Effective mass along ∇x from the ground state's density, in a simple cubic lattice with space group Pm3̄m

In the infinite continuum, H = −∇² + (∇²√ρ)/√ρ has ground state √ρ, where

ρ = 1 − 0.08 C₁ − 0.6 C₂
C₁ = cos x + cos y + cos z
C₂ = cos x cos y cos z

For small k along ∇x the lowest band is φ|k|². Bound φ = m/m*, which is also a mean-field condensate's superfluid fraction at this density.

Bounds are rounded outwards (lower ones down, upper ones up). Percentages come from the printed numbers.

For periodic u, the state √ρ exp(iκ(x + u)) has energy κ²J, where J = ⟨ρ|∇(x + u)|²⟩ is a mean over the cell. The best u is exact to order κ², so φ = min J. Term by term, 0.16 ≤ ρ ≤ 1.84, so φ ≥ 0.16. By Cauchy–Schwarz, any conserved current also gives a lower bound. A uniform one gives φ ≥ 1/⟨1/ρ⟩ ≥ 0.93, and straight streamlines (Leggett) the mean of each line's harmonic mean, φ ≥ 0.94. At fixed x, ρ averages to 1 − 0.08 cos x, so the best u(x) gives the harmonic mean of that, φ ≤ 0.997.

Any u has a residual r = ∇·ρ∇(x + u), and correcting it would lower J by exactly ⟨r (−∇·ρ∇)⁻¹ r⟩. Replacing ρ there by its extremes puts the minimum between J − R/0.16 and J − R/1.84, where R = ⟨r (−∇²)⁻¹ r⟩. These eight waves are needed, with −∇²f = tf:

wave | t | mean square
f₁ = sin x | 1 | 1/2
f₂ = sin x cos y cos z | 3 | 1/8
f₃ = sin x cos y + sin x cos z | 2 | 1/2
f₄ = sin 2x | 4 | 1/2
f₅ = sin 2x cos y cos z | 6 | 1/8
f₆ = sin x cos 2y cos z + sin x cos y cos 2z | 6 | 1/4
f₇ = sin 2x cos 2y + sin 2x cos 2z | 8 | 1/2
f₈ = sin 2x cos 2y cos 2z | 12 | 1/8

∇x·∇C₁ = −f₁ and ∇x·∇C₂ = −f₂. So u = 0 has r = 0.08 f₁ + 0.6 f₂ and R = 0.08²×(1/2)/1 + 0.6²×(1/8)/3 ≈ 0.01820, giving 0.886 ≤ φ ≤ 0.991, which gains nothing from below. Next vary u in f₁ and f₂.

−∇·(C₁∇f₁) = f₃ + f₄
−∇·(C₂∇f₁) = f₅
−∇·(C₁∇f₂) = f₃ + 2 f₅ + 2 f₆
−∇·(C₂∇f₂) = (1/4) f₄ + (1/2) f₇ + (3/4) f₈

With coefficients c₁ and c₂, J = 1 − 0.08 c₁ − 0.15 c₂ + 0.5 c₁² + 0.375 c₂². Near its minimum, u = 0.08 f₁ + 0.2 f₂ has J ≈ 0.98180 and
r = 0.0224 f₃ + 0.0364 f₄ + 0.08 f₅ + 0.032 f₆ + 0.06 f₇ + 0.09 f₈.
Then R ≈ 0.000776 (its largest parts being 29% from f₇, 21% from f₄ and 17% from f₅), so 0.9769 ≤ φ ≤ 0.9814. The best u has the symmetry of ∇x·∇ρ, and all such waves up to a cutoff give:

symmetrized waves in u | J ≤ | φ ≥ | φ ≤ | width/(1 − φ) | time
3 with t ≤ 3 | 0.9817 | 0.9775 | 0.9814 | 20% | 0.6 ms
8 with t ≤ 6 | 0.9813 | 0.9790 | 0.9812 | 11% | 0.4 ms
19 with t ≤ 13 | 0.98089 | 0.98075 | 0.98088 | 0.68% | 0.6 ms
44 with t ≤ 25 | 0.980858 | 0.980837 | 0.980856 | 0.099% | 0.8 ms
98 with t ≤ 44 | 0.9808527 | 0.9808513 | 0.9808526 | 0.0068% | 2 ms
217 with t ≤ 77 | 0.98085225 | 0.98085219 | 0.98085225 | 0.00031% | 4 ms

So 1.01952154 ≤ m*/m ≤ 1.01952161. Second order in ρ − 1 gives 1 − 0.01820, which is provably too high, by about 4.9% of 1 − φ.

Changing the modulation gives:

ρ | second order | certified φ
1 − 0.04 C₁ − 0.3 C₂ | 0.9955 | [0.9953, 0.9954]
1 − 0.6 C₂ | 0.9850 | [0.9845, 0.9846]
1 − 0.08 C₁ | 0.9968 | [0.9967, 0.9968]